The transverse-field Ising model on a 12-site fragment of the body-centred cubic lattice, at Γ = 0.5

With Pauli matrices on 12 sites, H = C − Γ Σ Xᵢ and C = Σ J ZᵢZⱼ over 18 bonds:
J = 1 on 1–4, 2–3, 2–4, 2–5, 3–6, 3–7, 4–7, 5–6, 5–7, 6–8, 6–9, 6–10, 7–8, 7–10, 8–11, 9–11, 9–12, 10–11
Bound the lowest energy E₀.

Bounds are rounded outwards (lower ones down, upper ones up), and the values g(b) are rounded down before they are summed. Errors come from the printed bounds.

C is least, −18, in 2 configurations, such as {3,4,5,8,9,10} down. So −18 − 12×0.5 = −24 ≤ E₀ ≤ −18. Give each site half of its bonds' energy, of size at most ½Σ|J|. Xᵢ anticommutes with that, so E₀ ≥ −2×√(0.5² + 0.5²) − 8×√(0.5² + 1.5²) − 2×√(0.5² + 2.5²) ≥ −19.163.

No off-diagonal element is positive, so E₀ ≥ min Hψ/ψ over configurations, for any ψ > 0 (Barta). Take ψ = r^(C/2) with r = 0.581. If flipping site i raises C by 2bᵢ, then Hψ/ψ = Σ g(bᵢ) with g(b) = −b/2 − 0.5×0.581ᵇ, which is at least −2.534 at b = 5, −1.599 at 3, −0.791 at 1, −0.361 at −1, −1.05 at −3, −5.053 at −5. The worst configuration at 8 of the 19 values of C:
C | configurations | down spins of the worst | Hψ/ψ
−18 | 2 | {3,4,5,8,9,10} | 2g(5) + 8g(3) + 2g(1) ≥ −19.442
−16 | 4 | {1,3,4,5,8,9,10} | 2g(5) + 7g(3) + 2g(1) + g(−1) ≥ −18.204
−14 | 6 | {2,6,7,11} | 2g(5) + 6g(3) + 2g(1) + 2g(−1) ≥ −16.966
−6 | 224 | {1,3,4,5,7,8,9,10} | g(5) + 3g(3) + 5g(1) + 2g(−1) + g(−5) ≥ −17.061
0 | 872 | {1,2,7} | g(5) + 2g(3) + 3g(1) + 3g(−1) + 2g(−3) + g(−5) ≥ −16.341
6 | 224 | {2,11} | 2g(3) + 8g(−1) + 2g(−5) ≥ −16.192
16 | 4 | {1} | g(1) + 2g(−1) + 7g(−3) + 2g(−5) ≥ −18.969
18 | 2 | {} | 2g(−1) + 8g(−3) + 2g(−5) ≥ −19.228
The other 11 values of C give at least −18.71, so Barta's bound is E₀ ≥ −19.442.

The eigenvector certifies −18.62553 ≤ E₀ ≤ −18.62552. It has mean X ≈ 0.21, and weight ≈ 0.84 on the 2 minima of C. Optimized Barta and Rayleigh bounds, with sizes counted after symmetry, and errors from that upper end relative to the 0.62552 that it gains below −18:
  log ψ ∝ C (1 parameter): −19.427 (128%) and −18.402 (36%)
  a weight per bond (6 parameters): −19.084 (73%) and −18.491 (22%)
  + ZᵢZⱼ at distance 2 (15 parameters, 0.1 s): −18.668 (6.8%) and −18.592 (5.4%)
  + all ZᵢZⱼ (26 parameters): −18.651 (4.1%) and −18.613 (2.0%)
  + any function of each bᵢ (32 parameters, 0.4 s): −18.6317 (0.99%) and −18.6229 (0.42%)
Minimizing ⟨H⟩ subject only to ⟨O†O⟩ ≥ 0 needs no enumeration. It gives −18.706 (13%; 83 moments) with O spanned by 1 and single Paulis, −18.706 (13%; 161 moments) with bond ZZ too and −18.62621 (0.11%; 883 moments, 1 s) with all bond strings.

The two simple lower bounds at other fields, each retuned:
Γ | anticommutation ≥ | r | Barta ≥ | E₀ ≤
0.25 | −18.31 | 0.49 | −18.50 | −18.15
1 | −22.05 | 0.689 | −22.31 | −20.43
3 | −40.73 | 0.854 | −40.80 | −37.75
10 | −121.54 | 0.9515 | −121.55 | −120.45